Magnetization steps of spins 1 on a rectified triangular prism

All 9 sites have spin s = 1. H = Σ J Sᵢ·Sⱼ over 18 bonds:
J = 1 on the path 1–2–…–9, 1–3, 1–5, 1–6, 2–6, 2–7, 3–8, 4–8, 4–9, 5–9, 7–9
Bound the lowest energy E(S) of each total spin. With M the total Sᶻ, which M are provably the ground state's in H − hM?

Bounds on E(S) are rounded outwards (lower ones down, upper ones up). Gaps, steps and percentages come from the printed numbers.

The polarized state has E(9) = 18×1 = 18. A magnon Σ uᵢS⁻ᵢ lowers this by ε if εuᵢ = Σⱼ J sⱼ(uᵢ − uⱼ). Here Σⱼ J sⱼ is 4 on every site, which leads to ε(ε − 2)(ε − 3)²(ε − 5)²(ε − 6)³ = 0. The largest ε is 6 (3-fold). With each spin split into 2s spins 1/2, magnons are bosons whose hard cores and SᶻSᶻ repulsion (J > 0) only raise the energy, so E(9 − k) ≥ 18 − 6k, and ε is the saturation field. A mode with this ε has u = 1 on {1,4} and −1 on {3,5}, and 0 elsewhere.

For S = 3, split H − 2M into solvable pieces, whose minima add up to a lower bound. S(A) sums the spins on the sites A. M′ is a piece's own M:
  0.5 S(1,2,3)² − M′ is least at spin 0: 0.5×0 − 1×0 = 0; likewise S(1,5,6)², S(2,6,7)², S(3,4,8)², S(4,5,9)² and S(7,8,9)²
The pieces' fields total 2×1 = 2 on every site. Subtract the squares' s(s+1) terms, 18. The sum is −18, so at M = S, E(S) ≥ −18 + 2S.

A moment bound minimizes ⟨H⟩ requiring only ⟨O†O⟩ ≥ 0 for spin polynomials O of a given degree (at degree 3, scalars and vectors on connected sites), and that S² acts as S(S+1) in the moments used. From degree 2 it also uses two facts about a sector's lowest state: ⟨[H, Sᵢ·Sⱼ×Sₖ]⟩ = 0, and ⟨[O, [H, O]]⟩ ≥ 0 for O = Σ c Sᵢ·Sⱼ. At S = 3 the sizes are 6 (<0.1 s), 80 (0.1 s) and 526 (0.8 s) moments. Certified bounds on E(S), with the pieces retuned for each S:
S | multiplets | magnons ≥ | pieces ≥ | degree 1 ≥ | degree 2 ≥ | degree 3 ≥ | trial ≤
8 | 8 | 12.000 | 12.000 | 5.999 | 11.614 | 11.958 | 12.000
7 | 36 | 6.000 | 6.000 | 0.666 | 5.909 | 6.126 | 6.147
6 | 111 | 0.000 | 0.000 | −4.001 | 0.896 | 1.134 | 1.388
5 | 258 | −6.000 | −4.000 | −8.001 | −3.402 | −3.207 | −3.069
4 | 468 | −12.000 | −8.000 | −11.334 | −6.973 | −6.802 | −6.672
3 | 672 | −18.000 | −12.000 | −14.001 | −9.779 | −9.571 | −9.510
2 | 750 | −24.000 | −14.000 | −16.001 | −11.760 | −11.442 | −11.150
1 | 603 | −30.000 | −16.000 | −17.334 | −13.048 | −12.670 | −12.423
0 | 232 | −36.000 | −18.000 | −18.001 | −13.652 | −13.209 | −13.070

Relative to the spectrum's width, about 18 + 13.07 = 31.07, the worst gaps to the trial energies are 74% for magnons (at S = 0), 16% for pieces (at S = 0), 19% for degree 1 (at S = 8), 2.0% for degree 2 (at S = 1) and 0.94% for degree 3 (at S = 2).

M = S is lowest wherever its trial energy − hS is below the lower bound − hS′ of every other spin S′. That proves these steps below saturation:
  M = 0 between h = 0 and −12.67 + 13.07 = 0.4
  M = 1 between h = −12.423 + 13.209 = 0.786 and −11.442 + 12.423 = 0.981
  M = 2 between h = −11.15 + 12.67 = 1.52 and −9.571 + 11.15 = 1.579
  M = 3 between h = −9.51 + 11.442 = 1.932 and −6.802 + 9.51 = 2.708
  M = 4 between h = −6.672 + 9.571 = 2.899 and −3.207 + 6.672 = 3.465
  M = 5 between h = −3.069 + 6.802 = 3.733 and 1.134 + 3.069 = 4.203
  M = 6 between h = 1.388 + 3.207 = 4.595 and 6.126 − 1.388 = 4.738
  M = 7 between h = 6.147 − 1.134 = 5.013 and 12 − 6.147 = 5.853
  M = 8 between h = 12 − 6.126 = 5.874 and 18 − 12 = 6
The widest of these, at 7/9 of the full M, spans 14% of the saturation field.